Building Bazley's bound for ¹Σ⁺, ³Σ⁺ and ³Π in FHe⁹⁺ at R = 0.3 bohr

Two electrons move in the continuum around fixed nuclei: F and He are a distance R apart, where R = 0.3. In atomic units Ĥ = h₁ + h₂ + 1/r₁₂, with h = −∇²/2 − 9/r_F − 2/r_He. Energies omit the nuclear repulsion, 18/0.3 = 60. The point group is C∞v, of whose rotations about the z axis only multiples of 45° are used to sort the states. In each of the sectors ¹Σ⁺ (totally symmetric), ³Σ⁺ and ³Π (transforming like x), the levels are E₀ ≤ E₁ ≤ …, with each multiplet counted once. Which configurations carry the lower bound on E₀?

Bounds are rounded outwards (lower ones down, upper ones up). Gaps and percentages come from the printed numbers.

The states of h below −3.2 are counted by the eigenvalues above 1 of its Birman–Schwinger kernel. Expanding that in 1300 Sturmians, with a bound on the rest, shows that eigenvalue number 31 is at most 0.883, so there are only 30: 10×σ + 6×π + 3×δ + φ. Gaussian orbitals |i⟩ approximate those, and 3×π + 5×σ + δ more, marked °, allow for correlation. Bounds on their residuals prove h ≥ Σ eᵢ|i⟩⟨i| − 3.2(1 − P), where P projects on all 43. These are the main ones used below, with their radius about the centre of charge, their mean inverse distance from each kind of centre (which shows where they sit) and their e:

orbital | √⟨r²⟩ | ⟨1/r_F⟩ | ⟨1/r_He⟩ | e
1σ | 0.195 | 9.01 | 3.44 | −47.215
2σ | 0.476 | 2.89 | 3.81 | −16.613
1π | 0.535 | 2.52 | 2.13 | −14.128
3σ | 0.663 | 2.42 | 1.58 | −13.142
4σ | 1.2 | 1.25 | 1.46 | −7.079
2π | 1.0 | 1.23 | 1.26 | −6.774
3π | 1.3 | 1.15 | 1.04 | −6.428
6σ | 1.4 | 1.12 | 0.85 | −6.104
7σ | 2.2 | 0.70 | 0.78 | −3.921
6π | 2.3 | 0.66 | 0.61 | −3.658
10σ | 2.5 | 0.64 | 0.52 | −3.514
7π° | 1.3 | 1.83 | 1.53 | −0.771
11σ° | 1.2 | 1.96 | 3.00 | −0.745
12σ° | 1.2 | 2.22 | 1.51 | −0.306
9π° | 0.34 | 6.73 | 2.99 | 25.708
14σ° | 0.33 | 6.53 | 4.07 | 25.798
15σ° | 0.29 | 15.44 | 3.23 | 38.479

Without repulsion a configuration has its bare energy, the sum of its e. A state with an electron outside P is only known to lie above −47.215 − 3.2 = −50.415, a ceiling on every bound from these orbitals. Bazley's projection restores part of the repulsion: by Cauchy–Schwarz, 1/r₁₂ is at least the operator that is (Q r₁₂ Q)⁻¹ on a set Q of configurations and 0 elsewhere, so that replacement lowers every level. A bound is set either by an eigenvalue of the matrix inside Q or by something left outside. Q starts from the lowest configuration. Each later step adds the lowest one outside if that holds the bound down, and otherwise the one that gains most at that step. The first few give a certificate: with their bare energies D on a diagonal and a rounded matrix M ≥ Q r₁₂ Q, completing squares in D + M⁻¹ − x leaves as many negative ones as there are eigenvalues below x. That is done with the exact M⁻¹ and shown rounded, without terms under 0.0005, and rounding M and x can leave it a little below the table's row for the same configurations. The conclusions use each table's last row, and not these short certificates.

¹Σ⁺ has 15·16/2 (σ⊗σ) + 9·10/2 (π⊗π) + 4·5/2 (δ⊗δ) + 1·2/2 (φ⊗φ) = 176 configurations. From above, 128 correlated Gaussians give −88.9255, which leaves 5.5045 to recover from bare (1σ)².

added to Q | its bare energy | bound set by | E₀ ≥ | recovered
(1σ)² | −47.215 − 47.215 = −94.430 | Q's matrix | −90.286 | 75.3%
1σ 3σ | −47.215 − 13.142 = −60.357 | Q's matrix | −90.179 | 77.2%
1σ 15σ° | −47.215 + 38.479 = −8.736 | Q's matrix | −90.063 | 79.3%
1σ 12σ° | −47.215 − 0.306 = −47.521 | Q's matrix | −89.997 | 80.5%
1σ 6σ | −47.215 − 6.104 = −53.319 | Q's matrix | −89.928 | 81.8%
1σ 10σ | −47.215 − 3.514 = −50.729 | Q's matrix | −89.853 | 83.2%
1σ 2σ | −47.215 − 16.613 = −63.828 | Q's matrix | −89.793 | 84.2%
all 176 |  | Q's matrix | −89.299 | 93.2%

For the first three, with x = −90.079:

rows of M | rows of M⁻¹, to four decimals | diagonal of D + M⁻¹ − x
0.242  −0.063  −0.037 | 4.3647  0.4904  0.6853 | 0.0137
−0.063  0.618  −0.041 | 0.4904  1.6900  0.3299 | 31.4120
−0.037  −0.041  0.265 | 0.6853  0.3299  3.9203 | 85.2633

The quadratic form is about 85.263(v₃ + 0.008v₁ + 0.004v₂)² + 31.411(v₂ + 0.016v₁)² + 0.0006v₁². Outside Q nothing is below 1σ 2σ at −63.828, so E₀ ≥ −90.079, against the table's −90.063.

³Σ⁺ has 15·14/2 (σ⊗σ) + 9·8/2 (π⊗π) + 4·3/2 (δ⊗δ) = 147 configurations. From above, 256 correlated Gaussians give −61.5326, which leaves 2.2954 to recover from bare 1σ 2σ.

added to Q | its bare energy | bound set by | E₀ ≥ | recovered
1σ 2σ | −47.215 − 16.613 = −63.828 | Q's matrix | −61.857 | 85.9%
1σ 4σ | −47.215 − 7.079 = −54.294 | Q's matrix | −61.805 | 88.1%
1σ 11σ° | −47.215 − 0.745 = −47.960 | Q's matrix | −61.773 | 89.5%
1σ 7σ | −47.215 − 3.921 = −51.136 | Q's matrix | −61.739 | 91.0%
1σ 14σ° | −47.215 + 25.798 = −21.417 | Q's matrix | −61.720 | 91.8%
2σ 3σ | −16.613 − 13.142 = −29.755 | Q's matrix | −61.704 | 92.5%
2σ 14σ° | −16.613 + 25.798 = 9.185 | Q's matrix | −61.693 | 93.0%
all 147 |  | Q's matrix | −61.561 | 98.8%

For the first three, with x = −61.778:

rows of M | rows of M⁻¹, to four decimals | diagonal of D + M⁻¹ − x
0.508  −0.127  −0.070 | 2.0616  0.2626  0.1995 | 0.0116
−0.127  1.124  −0.167 | 0.2626  0.9472  0.1872 | 8.4312
−0.070  −0.167  0.943 | 0.1995  0.1872  1.1084 | 14.9264

The quadratic form is about 14.926(v₃ + 0.013v₁ + 0.013v₂)² + 8.429(v₂ + 0.031v₁)² + 0.0010v₁². Outside Q nothing is below 1σ 3σ at −60.357, so E₀ ≥ −61.778, against the table's −61.773.

³Π has 15·9 (σ⊗π) + 9·4 (π⊗δ) + 4·1 (δ⊗φ) = 175 configurations. From above, 128 correlated Gaussians give −59.1658, which leaves 2.1772 to recover from bare 1σ 1π.

added to Q | its bare energy | bound set by | E₀ ≥ | recovered
1σ 1π | −47.215 − 14.128 = −61.343 | Q's matrix | −59.485 | 85.3%
1σ 3π | −47.215 − 6.428 = −53.643 | Q's matrix | −59.425 | 88.1%
1σ 7π° | −47.215 − 0.771 = −47.986 | Q's matrix | −59.390 | 89.7%
1σ 6π | −47.215 − 3.658 = −50.873 | Q's matrix | −59.346 | 91.7%
1σ 9π° | −47.215 + 25.708 = −21.507 | Q's matrix | −59.324 | 92.7%
1π 3σ | −14.128 − 13.142 = −27.270 | Q's matrix | −59.309 | 93.4%
1σ 2π | −47.215 − 6.774 = −53.989 | Q's matrix | −59.304 | 93.7%
all 175 |  | Q's matrix | −59.193 | 98.8%

For the first three, with x = −59.394:

rows of M | rows of M⁻¹, to four decimals | diagonal of D + M⁻¹ − x
0.539  −0.152  −0.079 | 1.9655  0.2834  0.2070 | 0.0165
−0.152  1.199  −0.198 | 0.2834  0.9025  0.1969 | 6.6535
−0.079  −0.198  1.021 | 0.2070  0.1969  1.0336 | 12.4416

The quadratic form is about 12.442(v₃ + 0.017v₁ + 0.016v₂)² + 6.650(v₂ + 0.042v₁)² + 0.0013v₁². Outside Q nothing is below 1σ 2π at −53.989, so E₀ ≥ −59.394, against the table's −59.390.

Taking out of the full Q every configuration with an orbital of one symmetry lowers the bounds by:

orbitals | ¹Σ⁺ | ³Σ⁺ | ³Π
σ | 5.131 (to bare (1σ)²) | 2.267 (to bare 1σ 2σ) | 2.150 (to bare 1σ 1π)
π | 0.186 | 0.028 | 2.150 (to bare 1σ 1π)
δ | 0.003 | under 0.001 | 0.026
φ | under 0.001 | unused | under 0.001

The full bounds took 24 s. In the vector that attains each (uncertified), the slack comes from the projected repulsion and from replacing h by e. Those two parts reach from the unrounded bound up to that vector's own true energy, and so need not add up to the gap to the Gaussians' upper bound. That gap is also given relative to the ionization energy (the ion's ground energy, from a separate trial function, less this level's upper bound: −47.210 + 88.925 = 41.715 for ¹Σ⁺, −47.210 + 61.532 = 14.322 for ³Σ⁺, −47.210 + 59.165 = 11.955 for ³Π).

sector | leading weights | true − projected repulsion | ⟨h₁ + h₂⟩ − bare | gap
¹Σ⁺ | (1σ)² 0.998, 1σ 3σ 0.00077, 1σ 2σ 0.00042 | 5.4095 − 5.0362 = 0.3733 | 0.0150 | 0.3735 (0.90%)
³Σ⁺ | 1σ 2σ 0.994, 1σ 4σ 0.0021, 1σ 3σ 0.0018 | 2.2372 − 2.2154 = 0.0218 | 0.0111 | 0.0284 (0.20%)
³Π | 1σ 1π 0.994, 1σ 3π 0.0039, 1σ 7π° 0.00091 | 2.1117 − 2.0915 = 0.0202 | 0.0100 | 0.0272 (0.23%)